Lattice gas on the fcc lattice of corners and face centres, with a hard core, V₂, V₂′, ε_A and ε_B

The infinite fcc lattice of corners and face centres consists of the integer points (x, y, z) with no odd coordinate (type A) or two (type B), with metric R² = x² + y² + z². Each site has an occupation n = 0 or 1, and H = Σ V nᵢnⱼ, counting each pair once, with couplings labelled by symmetry class. No two particles may form a pair of class 1 or 1′. A particle also costs ε_A on type A and ε_B on type B.

class | R² | example | pairs per site
1 | 2 | (0,0,0) to (1,1,0), A–B | 3
1′ | 2 | (1,1,0) to (1,0,1), B–B | 3
2 | 4 | (−1,1,0) to (1,1,0), B–B, ends share 2 class-1 neighbours | 3/2
2′ | 4 | (0,0,0) to (2,0,0), A–A | 3/4

Bound the least energy per site E₀ at each density θ from 0 to close packing, for (V₂, V₂′, ε_A, ε_B) = (5, 4, 0, 1), (2, 1, 0, 1) and (10, 3, 7, 0).

With spatial averages θ = ⟨n⟩ and P = ⟨nᵢnⱼ⟩, the energy per site is E = (3/2)V₂P₂ + (3/4)V₂′P₂′ + (1/4)ε_A θ_A + (3/4)ε_B θ_B. An inequality that holds in every state of a small cluster can be averaged over all the cluster's symmetry images. That makes it a linear constraint on these moments in any configuration, periodic or not. Below, a, b, c, … are the values on a cluster's sites, in order, and brackets give the classes of their pairs. Coexisting domains of two structures attain the chord between their points (θ, E). Kanamori's method proves a chord to be E₀ by writing E minus the chord as a sum of nonnegative terms. Overall θ = (θ_A + 3θ_B)/4.

For (5, 4, 0, 1), E = (3/4)θ_B + (15/2)P₂ + 3P₂′. A search of periodic cells suggests these structures, with moments (θ_A, θ_B, P₂, P₂′):
I: the empty lattice; (0, 0, 0, 0); θ = 0, E = 0
II: particles only at (0,0,0), with periods (2,2,0), (2,0,2), (0,2,2) (8-site cell, space group Fm-3m); (1/2, 0, 0, 0); θ = 1/8, E = 0
III: particles only at (3,3,0), (0,1,1), (2,1,1), (3,3,2), (1,0,3), (1,2,3), with periods (4,0,0), (0,4,0), (0,0,4) (32-site cell, space group Pm-3n); (0, 1/4, 0, 0); θ = 3/16, E = 3/16
IV: particles only where 2x + z ≡ 1 mod 4 (8-site cell, space group P4₂/mmc); (0, 1/3, 1/6, 0); θ = 1/4, E = 3/2

Chord I–II is exact, as E = (3/4)θ_B + (15/2)P₂ + 3P₂′ ≥ 0.
On the regular octahedron a (1,0,−1), b (1,−1,0), c (0,0,0), d (2,0,0), e (1,1,0), f (1,0,1) [types BBAABB; ab, ac, ad, ae, bc, bd, bf, ce, cf, de, df, ef excluded; af, be in class 2; cd in 2′], the integer N = a+b+c+d+e+f has ⟨N⟩ = 2θ_A + 4θ_B and ⟨N²⟩ = 2θ_A + 4θ_B + 4P₂ + 2P₂′, so (N−1)(N−2) ≥ 0 gives L₁ = 1 − 2θ_A − 4θ_B + 2P₂ + P₂′ ≥ 0.
Chord II–III is exact, as E − (3θ − 3/8) = (3/8)L₁ + (27/4)P₂ + (21/8)P₂′ ≥ 0.
On (0,0,0), (2,0,0) [types AA; in class 2′], L₂ = ⟨b(1−a)⟩ = θ_A − P₂′ ≥ 0.
Chord III–IV is exact, as E − (21θ − 15/4) = (15/4)L₁ + (3/4)L₂ + (3/2)θ_A ≥ 0.
On the regular tetrahedron a (0,0,0), b (1,1,0), c (1,0,1), d (0,1,1) [types ABBB; all pairs excluded], only one particle fits, so L₃ = 1 − θ_A − 3θ_B ≥ 0.
Also 1/4 − θ = (1/4)L₃, so IV is close-packed.

So at chemical potential μ the ground state has θ = 1/8 for 0 < μ < 3 and θ = 3/16 for 3 < μ < 21. A linear program at fixed θ also bounds E₀, starting from the range that the one-site moments leave each term alone (Fréchet's inequalities). The table gives its bound at the θ of II, III and IV as larger clusters are admitted, and the worst gap there, relative to |E| = 3/2 of IV.

θ | 1/8 | 3/16 | 1/4 | gap
each term alone (Fréchet) | 0 | 1/16 | 1/8 | 92%
plus L on ≤ 4 sites | 0 | 1/16 | 1/8 | 92%
plus L on ≤ 6 sites | 0 | 3/16 | 3/2 | 0

For (2, 1, 0, 1), E = (3/4)θ_B + 3P₂ + (3/4)P₂′. The candidates are:
I: θ = 0, E = 0
II: θ = 1/8, E = 0
III: θ = 3/16, E = 3/16
V: particles on type A and vacancies on type B; (1, 0, 0, 1); θ = 1/4, E = 3/4

Chord I–II is exact, as E = (3/4)θ_B + 3P₂ + (3/4)P₂′ ≥ 0.
Chord II–III is exact, as E − (3θ − 3/8) = (3/8)L₁ + (9/4)P₂ + (3/8)P₂′ ≥ 0.
Chord III–V is exact, as E − (9θ − 3/2) = (3/2)L₁ + (3/4)L₂ ≥ 0.
So θ = 1/8 for 0 < μ < 3 and θ = 3/16 for 3 < μ < 9. At θ = 1/4 the linear program's bound, with Fréchet's inequalities always kept, drops from 3/4 to 1/8 without L₁. No other single L matters there.

For (10, 3, 7, 0), E = (7/4)θ_A + 15P₂ + (9/4)P₂′. The candidates are:
I: θ = 0, E = 0
III: θ = 3/16, E = 0
IV: θ = 1/4, E = 5/2

Chord I–III is exact, as E = (7/4)θ_A + 15P₂ + (9/4)P₂′ ≥ 0.
Chord III–IV is exact, as E − (40θ − 15/2) = (15/2)L₁ + (21/4)L₂ + (3/2)θ_A ≥ 0.
So θ = 3/16 for 0 < μ < 40. At θ = 1/4 the linear program's bound drops from 5/2 to 0 without L₁. No other single L matters there.

The searches whose results were kept took 0.06 s, with candidate clusters and inequalities already listed.